Jaynes–Cummings–Hubbard model on the honeycomb lattice at filling 1/2

Each site of the infinite honeycomb lattice holds any number of photons a, and one two-level atom with lowering operator σ, so that n = a†a + σ†σ counts excitations. A site has 3 neighbours.
H = −Σ_⟨ij⟩ K_ij + Σ u_i, with K_ij = a_i†a_j + h.c. and u = −8σ†σ − 8(a†σ + σ†a).
Bound e, the lowest energy per site at mean density ⟨n⟩ = 1/2.

Bounds and percentage ranges are rounded outwards (lower ends down, upper ends up). Gaps and other percentages come from the printed numbers.

Anderson's bound writes H as a sum of overlapping cluster Hamiltonians h, each at least its lowest level. A chemical potential handles the density: replacing u by v = u + 13n shifts e by 6.5. Each h conserves N = Σ n, so small N can be diagonalized (levels at or near the minimum are rounded down, to certified floors). For the tail of large N, h is bounded by a sum of one-site floors, since ±K_ij ≤ n_i + n_j, and a tangent to the lower polariton, −4 − √(16 + 64n), gives u ≥ −9.8 − 3.2n.
A bond has h = −K₁₂ + (1/3)(v₁ + v₂). On |σ, σ⟩, |a, σ⟩, |a, a⟩, |aσ, 0⟩, |a², 0⟩ (symmetrized) it is [10/3, −(8/3)√2, 0, 0, 0; −(8/3)√2, 6, −(8/3)√2, −1, 0; 0, −(8/3)√2, 26/3, 0, −2; 0, −1, 0, 6, −(8/3)√2; 0, 0, −2, −(8/3)√2, 26/3]. For N = 0…2 the lowest levels are 0, −0.2939, −0.176. For whole n the floor is (34/15)n − 49/15 ≥ 2.2n − 49/15 on each end, so h ≥ 2.2N − 98/15, which is at least 0.0666 from N = 3 on. So e ≥ −6.5 + 3/2 × (−0.2939) ≥ −6.941.

For the star of bonds around a site, let h be 0.5u + 6.6n at the centre, plus the mean of 0.5u + 6.45n − 1.5K over its 3 neighbours. For N = 0…5 the lowest levels are 0, −0.22, −0.3064, −0.305, −0.122, 1.125, and none is below 2.451 from there to N = 8. For whole n the floor is 3.5n − 4.9 ≥ 1.1n − 4.9 on the centre and (67/60)n − 49/30 ≥ 1.1n − 49/30 on each of 3 tips, so h ≥ 1.1N − 9.8, which is at least 0.1 from N = 9 on. The stars add up to H with u replaced by u + 13.05n, so e ≥ −6.525 − 0.3064 ≥ −6.832.

Trial states bound e from above. The best Gutzwiller product of one-site states that was found has probabilities P(0), P(1), … ≈ 0.506, 0.488, 0.006, <0.001, … with |⟨a⟩| = 0.34 and |⟨σ⟩| = 0.43. From its unrounded amplitudes, on-site energy −6.389 and hopping −0.357 give e ≤ −6.746. Products of clusters of 2 sites, holding 1/3 of the bonds, give −6.754. Those of 4 sites, holding 1/2 of the bonds, give −6.759.

In the table, a cluster's bonds first have equal weights within a class, each with its share of its ends. Then each u, n and bond gets its own weight. The chemical potential is optimized for every entry. Sectors up to the listed N are certified one by one, on symmetric states, which hold the lowest level by Perron–Frobenius. A double star is a bond and every bond that touches it. Gaps from the reweighted bounds to −6.759 are relative to T = 0.368, the size of the hopping energy in the cluster product.
clusters | sites | N ≤ | states in the largest sector | e ≥ (equal) | e ≥ (reweighted) | gap | seconds
bonds | 2 | 18 | 37 | −6.941 | −6.941 | 49% | 0.09
pairs of adjacent bonds | 3 | 5 | 56 | −6.842 | −6.842 | 23% | 0.2
stars | 4 | 8 | 303 | −6.832 | −6.832 | 20% | 0.5
double stars | 6 | 18 | 148381 | −6.815 | −6.810 | 14% | 57
hexagons | 6 | 9 | 3084 | −6.820 | −6.820 | 17% | 0.3

Once averaged over the lattice's symmetries, a state has the same ⟨n⟩, ⟨u⟩ and ⟨K⟩ throughout each class, and reweighting exploits that. The optimum of the equally weighted double stars has these uncertified averages:
part | averages | its best share of the class's u or K
α: 2 sites of degree 3 | ⟨n⟩ = 0.50, ⟨u⟩ = −6.392 | 0.67
β: 4 sites of degree 1 | ⟨n⟩ = 0.50, ⟨u⟩ = −6.388 | 0.33
1 bond α–α | ⟨K⟩ = 0.25 | 0.34
4 bonds α–β | ⟨K⟩ = 0.29 | 0.66
After reweighting, ⟨u⟩ = −6.389 on sites and ⟨K⟩ = 0.28 on bonds. Leaving the weights of n, of u or of the bonds unoptimized gives −6.811, −6.811 or −6.815. With all weights free, also making equivalent sites agree on every P(n) up to n = 4 adds nothing visible. At the reweighted optimum (−6.810) the 6-site cluster has N = 3, and P(n) ≈ 0.505, 0.490, 0.005, <0.001, … on a site of degree 3, against 0.506, 0.489, 0.005, <0.001, … in the cluster product. Thus −6.810 ≤ e ≤ −6.759, and the Gutzwiller bound is too high by 3.5% to 18% of T.

With the hopping scaled by s, using reweighted hexagons:
s | e ≥ | Gutzwiller e ≤
1/4 | −6.546 | −6.527
1/2 | −6.628 | −6.590
3/4 | −6.719 | −6.662
5/4 | −6.931 | −6.841
3/2 | −7.054 | −6.951
2 | −7.336 | −7.217
As e is concave in s, the true hopping energy at s = 1 is at least (−7.336 + 6.759)/1 = −0.577 and at most (−6.759 + 6.546)/0.75 = −0.284.